The monomer–dimer gas on a two-dimensional net with coordination 3 and 5

The infinite net has sites A, B, C and D in each cell (r₁,r₂). The bonds are A–B, A–C(−1,0), A–D, A–D(−1,0), A–D(0,−1), B–C, B–D, C–D and their translates, where a bare letter means cell 0. Dimers cover bonds, no two sharing a site, with activity z = 2. Bound the pressure p = lim (ln Z)/N per site.

Bounds are rounded outwards (lower ones down, upper ones up). Gaps and percentages come from the printed numbers.

By Heilmann–Lieb the matching polynomial's roots are real, with squares x ≤ 4(5 − 1) = 16. So p is the mean of g(x) = ½ ln(1 + 2x), whose derivatives alternate in sign. By Godsil, ⟨xᵏ⟩ counts closed walks of length 2k on the tree of self-avoiding paths.

From A, the paths of 1, 2, … steps number 5, 16, 44, 114, 316, and the closed walks of 2, 4, … steps 5, 5² + 2×2 + 3×4 = 41, 5³ + 2×5×16 + 2×2² + 3×4² + 44 = 385, then 3855 and 40139.
From B or C, the paths of 1, 2, … steps number 3, 10, 32, 94, 262, and the closed walks of 2, 4, … steps 3, 3² + 2×4 + 2 = 19, 3³ + 2×3×10 + 2×4² + 2² + 32 = 155, then 1429 and 14119.
From D, the paths of 1, 2, … steps number 5, 16, 42, 116, 310, and the closed walks of 2, 4, … steps 5, 5² + 3×4 + 2×2 = 41, 5³ + 2×5×16 + 3×4² + 2×2² + 42 = 383, then 3823 and 39749.
With three rings of 3 bonds per cell, the mean first departs from that on the tree of all non-reversing paths at k = 3: 274 − 6×3/4 = 539/2.

For k = 0, 1, …, the moments mₖ = ⟨xᵏ⟩ begin 1, 4, 30, 539/2, 2634, 54063/2, 572811/2, 6207447/2. The means of (16 − x)xᵏ begin 12, 34, 421/2, 1678, 30225/2, 292197/2.

A Gauss, Radau or Lobatto rule replaces the spectrum by a few weighted nodes with the same moments up to order K, fixing none, one or both ends of x's range as nodes. The others are the roots of a polynomial that is orthogonal under the weight which vanishes at those ends. The rule integrates a Hermite interpolant of g, whose remainder has one sign, so rules with a node at 0 give lower bounds and the others upper bounds.
K = 1: Lobatto gives (3/4) g(0) + (1/4) g(16), so p ≥ 0.437.
   Gauss gives g(4), so p ≤ 1.099.
K = 2: Radau gives (7/15) g(0) + (8/15) g(15/2), so p ≥ 0.739.
   Radau gives (72/79) g(17/6) + (7/79) g(16) ≈ 0.865 + 0.155, so p ≤ 1.020.
K = 3: Lobatto gives (685/1684) g(0) + 0.5599 g(421/68) + (89/2668) g(16) ≈ 0 + 0.726 + 0.058, so p ≥ 0.784.
   Gauss, from the roots of 28x² − 299x + 356, gives 0.6685 g(1.365) + 0.3315 g(9.313) ≈ 0.4400 + 0.4934, so p ≤ 0.934.
K = 4: Radau, from the roots of 712x² − 9804x + 25559, gives 0.3014 g(0) + 0.4687 g(3.493) + 0.2299 g(10.28) ≈ 0 + 0.4869 + 0.3530, so p ≥ 0.839.
   Radau, from the roots of 5480x² − 51916x + 50967, gives 0.61467 g(1.112) + 0.37297 g(8.361) + 0.012361 g(16) ≈ 0.360 + 0.536 + 0.022, so p ≤ 0.918.
K = 5: Lobatto, from the roots of 50967x² − 642424x + 1461989, gives 0.2749 g(0) + 0.45275 g(2.981) + 0.26777 g(9.624) + 0.0045920 g(16) ≈ 0 + 0.439 + 0.403 + 0.008, so p ≥ 0.850.
   Gauss, from the roots of 15406x³ − 261032x² + 1075182x − 621685, gives 0.4924 g(0.6887) + 0.3388 g(5.396) + 0.1688 g(10.86) ≈ 0.213 + 0.418 + 0.264, so p ≤ 0.895.
K = 6: Radau, from the roots of 621685x³ − 12452592x² + 69812019x − 93976329, gives 0.2209 g(0) + 0.38935 g(1.971) + 0.26001 g(6.831) + 0.12972 g(11.228) ≈ 0 + 0.3110 + 0.3491 + 0.2046, so p ≥ 0.864.
   Radau, from the roots of 12860011x³ − 203123712x² + 757568621x − 381574183, gives 0.4605 g(0.5950) + 0.3380 g(4.790) + 0.1998 g(10.41) + 0.001672 g(16) ≈ 0.1805 + 0.3987 + 0.3080 + 0.0029, so p ≤ 0.891.

Gaps are relative to the last row's midpoint, p ≈ 0.876, and some odd K are skipped.
K | p ≥ | p ≤ | gap/p
6 | 0.864 | 0.891 | 3.1%
7 | 0.867 | 0.883 | 1.8%
8 | 0.8724 | 0.8814 | 1.0%
10 | 0.8748 | 0.8782 | 0.39%
12 | 0.8757 | 0.8771 | 0.16%
14 | 0.87612 | 0.87662 | 0.057%
15 | 0.87616 | 0.87648 | 0.037%
These rules and 15 exact moments took 1 s. The Mayer series begins 4 − 30 + 1078/3 − 5268 ≈ −4935, with growing terms. Over a range of z, K = 8 gives:
z | p ≥ | p ≤
1/2 | 0.44967 | 0.44995
1 | 0.6445 | 0.6466
2 | 0.8724 | 0.8814
4 | 1.124 | 1.151
8 | 1.392 | 1.448
20 | 1.758 | 1.871

The covered share of the sites is ρ = ⟨zx/(1 + zx)⟩. Its derivatives in x alternate too, and the rules without the top node are Padé approximants. These are the first few.
ρ ≤ 4z/(1 + 4z) ≤ 0.8889
ρ ≥ 8z/(2 + 15z) = 0.5000
ρ ≤ (112z + 356z²)/(28 + 299z + 356z²) ≤ 0.8040
ρ ≥ (2848z + 17856z²)/(712 + 9804z + 25559z²) ≥ 0.6292
ρ ≤ (61624z + 581948z² + 621685z³)/(15406 + 261032z + 1075182z² + 621685z³) ≤ 0.7568
K = 15 gives 0.7106 ≤ ρ ≤ 0.7127. The Bethe approximation, which ignores rings, gives p ≈ 0.8834, and that lies 0.79% of p above the upper bound.